Enclosing the natural occupation numbers of azetidine

Azetidine, C₃H₇N, has the SMILES C1CNC1, whose order numbers its heavy atoms. The conformer taken has these (x, y, z) in Å and their images under x → −x: C1 (0, −0.23, −0.96), C2 (−1.05, 0.02, 0.15), N3 (0, −0.22, 1.16), H on C1 (0, 0.45, −1.82), H on C1 (0, −1.26, −1.31), H on C2 (−1.43, 1.06, 0.13), H on C2 (−1.91, −0.66, 0.21), H on N3 (0, 0.42, 1.95). Ĥ is the Coulomb Hamiltonian of 8 electrons (24 more are frozen) in 8 orbitals: 9a′² 10a′² 5a″² 11a′² of Hartree–Fock (RHF) in cc-pVDZ, and the span of their 4 most occupied MP2 natural virtuals. Its rounded integrals define a finite-basis problem, not the continuum one. Energies are in mEh, with totals counted from E(RHF) = −172.092 Eh. The Fock levels are 9a′ −516 (44% on H), 10a′ −467 (28% on C1), 5a″ −450 (30% on C1), 11a′ −366 (69% on N3), 6a″ 572 (50% on C1), 12a′ 622 (43% on C1), 13a′ 690 (49% on C1) and 14a′ 931. Percentages are uncertified weights of orbitals on atoms (all H together) and, below, of vectors in excitations i → a of the RHF determinant (only the largest are listed).

ψ is the lowest of 924 ¹A′ states (in Cs), and n₁ ≥ … ≥ n₈ are the eigenvalues of its spin-summed one-electron density matrix. Given sharp floors L under its energy and β under the next level, bound them from the energies E and occupations of trial states φ: configuration interaction truncated by excitation rank. Bounds are rounded outwards. Widths are taken from the printed bounds; other table entries, intermediate steps and diagnostics use unrounded values.

As an exception, sums of occupations come from their rounded bounds. The margin (±) from Weyl's inequality is rounded up.

The second ¹A′ level (89% 11a′ → 12a′), rounded down, is β = 675. A verified Cholesky factorization of Ĥ − β plus a rank-one term proves that only ψ lies below it (this step needs the whole matrix, and is not timed below). A converged Temple bound gives L ≈ −27.029. By Eckart, the angle between φ and ψ has sin²θ ≤ (E − L)/(β − L). Half of any orbital's occupation is a probability, sin²α, and no measurement separates two states by more than their angle, so α moves by at most θ. By min–max this holds for each n_k.

CISD lies 0.43290 above L, so θ ≤ arcsin √(0.43290/702.029) ≈ 0.02484. Its n₅ = 0.00846 has α = 0.0651, so ψ's lies between 2 sin²(0.0651 − θ) and 2 sin²(0.0651 + θ), in [0.003, 0.017]. Its n₄ = 1.99094 has α = 1.5035, so ψ's lies between 2 sin²(1.5035 − θ) and 2 sin²(1.5035 + θ), in [1.983, 1.997]. Weyl's inequality with the trace distance gives only n₅ = 0.0085 ± 0.0497, which does not even prove it positive. The last column divides by the uncertified true n₅ = 0.00871.
φ | dimension | ms to find φ | E − L | θ ≤ | true θ (uncertified) | n₄ of φ | of ψ | n₅ of φ | of ψ | width/n₅
RHF | 1 | <0.1 | 27.0 | 0.198 | 0.12 | 2 | [1.922, 2] | 0 | [0, 0.078] | 9.0
CISD | 87 | 1 | 0.433 | 0.0249 | 0.012 | 1.9909 | [1.983, 1.997] | 0.0085 | [0.003, 0.017] | 1.6
CISDT | 299 | 7 | 0.264 | 0.0194 | 0.0089 | 1.9909 | [1.984, 1.996] | 0.0085 | [0.004, 0.015] | 1.3
CISDTQ | 625 | 40 | 0.00425 | 0.00246 | 0.00096 | 1.9906 | [1.9899, 1.9913] | 0.0087 | [0.0080, 0.0094] | 0.16
CISDTQ5 | 837 | 89 | 0.000707 | 0.00101 | 0.00037 | 1.9906 | [1.99035, 1.99091] | 0.0087 | [0.00844, 0.00898] | 0.062

With CISDTQ5's θ ≤ 0.00101:
occupation | φ's natural orbital | in φ | α | in ψ
n₁ | 41% 9a′ | 1.9956 | 1.5239 | [1.99541, 1.99580]
n₂ | 52% 10a′ | 1.9916 | 1.5061 | [1.99137, 1.99189]
n₃ | 100% 5a″ | 1.9914 | 1.5052 | [1.99113, 1.99167]
n₄ | 70% 11a′ | 1.9906 | 1.5023 | [1.99035, 1.99091]
n₅ | 96% 14a′ | 0.0087 | 0.0660 | [0.00844, 0.00898]
n₆ | 100% 6a″ | 0.0087 | 0.0660 | [0.00843, 0.00896]
n₇ | 84% 12a′ | 0.0073 | 0.0603 | [0.00703, 0.00752]
n₈ | 81% 13a′ | 0.0061 | 0.0551 | [0.00583, 0.00628]

The weak occupations, from n₅ on, add up to [0.0297, 0.0318], while 8 less the others gives [0.0297, 0.0318]. Provably none lies between 0.02 and 1.98, a common rule for choosing active orbitals. Lowering L by 0.1 would widen n₅ to [0.0058, 0.0122], by 1 to [0.001, 0.022] and by 10 to [0, 0.068].